A two-dimensional donor in a disc with a harmonic potential: hypervirial bounds

In effective atomic units, H = −½∇² − 1/r + 0.00125r² acts in the 2D continuum region r < 5, with ψ = 0 at r = 5. States go as e^(imφ). Use moments of the density to locate E, the lowest level with m = −3, and its force on the wall at r = R = 5, meaning −∂E/∂R at fixed potential. Levels are counted within that sector.

Bounds, including intermediate ones, are rounded outwards (lower ones down, upper ones up), and the e at which the search starts is rounded down. Gaps come from the printed numbers.

With r = 5x and e = 50E, u = √r × (radial function) obeys −u″ + Qu = eu, where Q = (35/4)/x² − 10/x + (25/16)x². Let ∫u² dx = 1 and w = u′(1)². For g(0) = 0, the commutator with g∂ + ∂g gives ⟨Dg⟩ = g(1)w, where Dg = ½g‴ + 2(e − Q)g′ − Q′g. So
  g = x: w = 2e + 10⟨1/x⟩ − (25/4)⟨x²⟩
  g = x²: w = 4e⟨x⟩ − (35/2)⟨1/x⟩ + 30 − (75/8)⟨x³⟩
  g = x³: w = 6e⟨x²⟩ − 32 + 50⟨x⟩ − (25/2)⟨x⁴⟩
  g = x⁴: w = 8e⟨x³⟩ − (81/2)⟨x⟩ + 70⟨x²⟩ − (125/8)⟨x⁵⟩
  g = x⁵: w = 10e⟨x⁴⟩ − 40⟨x²⟩ + 90⟨x³⟩ − (75/4)⟨x⁶⟩
  g = x⁶: w = 12e⟨x⁵⟩ − (55/2)⟨x³⟩ + 110⟨x⁴⟩ − (175/8)⟨x⁷⟩
  g = x⁷: w = 14e⟨x⁶⟩ + 130⟨x⁵⟩ − 25⟨x⁸⟩
  g = x⁸: w = 16e⟨x⁷⟩ + (91/2)⟨x⁵⟩ + 150⟨x⁶⟩ − (225/8)⟨x⁹⟩
If Dg > 0 inside and g(1) ≤ 0, the two sides have opposite signs, so no level has that e. Dg is linear in e, so checking two energies excludes all between. The windows below are placed knowing the levels, from local-energy bounds.

The term 0.00125r² is at least 0. Removing the wall at r = 5 lowers every level, to the Coulomb level n = 3 + 1/2 = 7/2, so E ≥ −1²/(2·3.5²) ≥ −0.04082. The search therefore starts at e = −3.

g = 2x − 5x² + 3x³ has g(1) = 0 and
  x·Dg = e(4x − 20x² + 18x³) + 215/2 − 246x + 150x² − (25/2)x³ + (375/8)x⁴ − (75/2)x⁵.
At e = −3 that is 215/2 − 258x + 210x² − (133/2)x³ + (375/8)x⁴ − (75/2)x⁵, whose coefficients of x^j(1 − x)^(5 − j) are 215/2, 559/2, 253, 181/2, 395/8, 19/8.
At e = 11 that is 215/2 − 202x − 70x² + (371/2)x³ + (375/8)x⁴ − (75/2)x⁵, which stays above 0.32 on 0 < x < 1, coming closest near x = 0.71.
This excludes −3 ≤ e ≤ 11.

g = x − 7x² + 28x³ − 53x⁴ + 44x⁵ − 13x⁶ has g(1) = 0 and
  x·Dg = e(2x − 28x² + 168x³ − 424x⁴ + 440x⁵ − 156x⁶) + 265/2 − 1106x + (7093/2)x² − (21905/4)x³ + (35065/8)x⁴ − 1780x⁵ + (6625/8)x⁶ − 825x⁷ + (2275/8)x⁸.
At e = 11 that is 265/2 − 1084x + (6477/2)x² − (14513/4)x³ − (2247/8)x⁴ + 3060x⁵ − (7103/8)x⁶ − 825x⁷ + (2275/8)x⁸, which stays above 3.9 on 0 < x < 1, coming closest near x = 0.36.
At e = 18 that is 265/2 − 1070x + (6085/2)x² − (9809/4)x³ − (25991/8)x⁴ + 6140x⁵ − (15839/8)x⁶ − 825x⁷ + (2275/8)x⁸, which stays above 0.53 on 0 < x < 1, coming closest near x = 0.68.
This excludes 11 ≤ e ≤ 18.

g = 5x − 79x² + 535x³ − 1918x⁴ + 3802x⁵ − 4158x⁶ + 2345x⁷ − 532x⁸ has g(1) = 0 and
  x·Dg = e(10x − 316x² + 3210x³ − 15344x⁴ + 38020x⁵ − 49896x⁶ + 32830x⁷ − 8512x⁸) + 2865/2 − 19490x + 104429x² − (1145485/4)x³ + (3658125/8)x⁴ − (928135/2)x⁵ + (1242451/4)x⁶ − (302175/2)x⁷ + (363825/4)x⁸ − 58625x⁹ + (29925/2)x¹⁰.
At e = 38 that is 2865/2 − 19110x + 92421x² − (657565/4)x³ − (1006451/8)x⁴ + (1961385/2)x⁵ − (6341741/4)x⁶ + (2192905/2)x⁷ − (929999/4)x⁸ − 58625x⁹ + (29925/2)x¹⁰, which stays above 0.49 on 0 < x < 1, coming closest near x = 0.73.
At e = 48 that is 2865/2 − 19010x + 89261x² − (529165/4)x³ − (2233971/8)x⁴ + (2721785/2)x⁵ − (8337581/4)x⁶ + (2849505/2)x⁷ − (1270479/4)x⁸ − 58625x⁹ + (29925/2)x¹⁰, which stays above 1.6 on 0 < x < 1, coming closest near x = 0.47.
This excludes 38 ≤ e ≤ 48.

Local-energy bounds show that the lowest level is the only one between e = 18 and 38, with the next Δ ≈ 50.8 higher. For each degree of g, linear programs extend chains of excluded windows inwards from those two values until the steps become small, each aimed part of the way to the known level and checked exactly. On what is left, any g with g(1) = 1 puts w between the extremes of Dg.
degree | new windows | e ≥ | e ≤ | gap/Δ | w ≥ | w ≤ | seconds
4 | 0 | 18 | 38 | 0.39 | 48 | 92 | 0.06
6 | 3 | 20 | 38 | 0.35 | 55 | 91 | 0.1
8 | 9 | 24.2 | 26.7 | 0.049 | 62.0 | 67.0 | 0.3
10 | 11 | 25.34 | 25.58 | 0.0047 | 64.25 | 64.74 | 0.4
12 | 14 | 25.428 | 25.442 | 2.8e-4 | 64.427 | 64.456 | 0.6
14 | 13 | 25.43608 | 25.43666 | 1.1e-5 | 64.4430 | 64.4443 | 0.8
The best of these give 0.508721 ≤ E ≤ 0.508734, and the force w/(2R³) = w/250 lies between 0.2577720 and 0.2577772.

The eigenfunction has e ≈ 25.436, ⟨1/x⟩ ≈ 1.6309, ⟨x⟩ ≈ 0.64738 and ⟨x²⟩ ≈ 0.43808 (uncertified), so the first relation reads w ≈ 50.872 + 16.309 − 2.738 ≈ 64.4.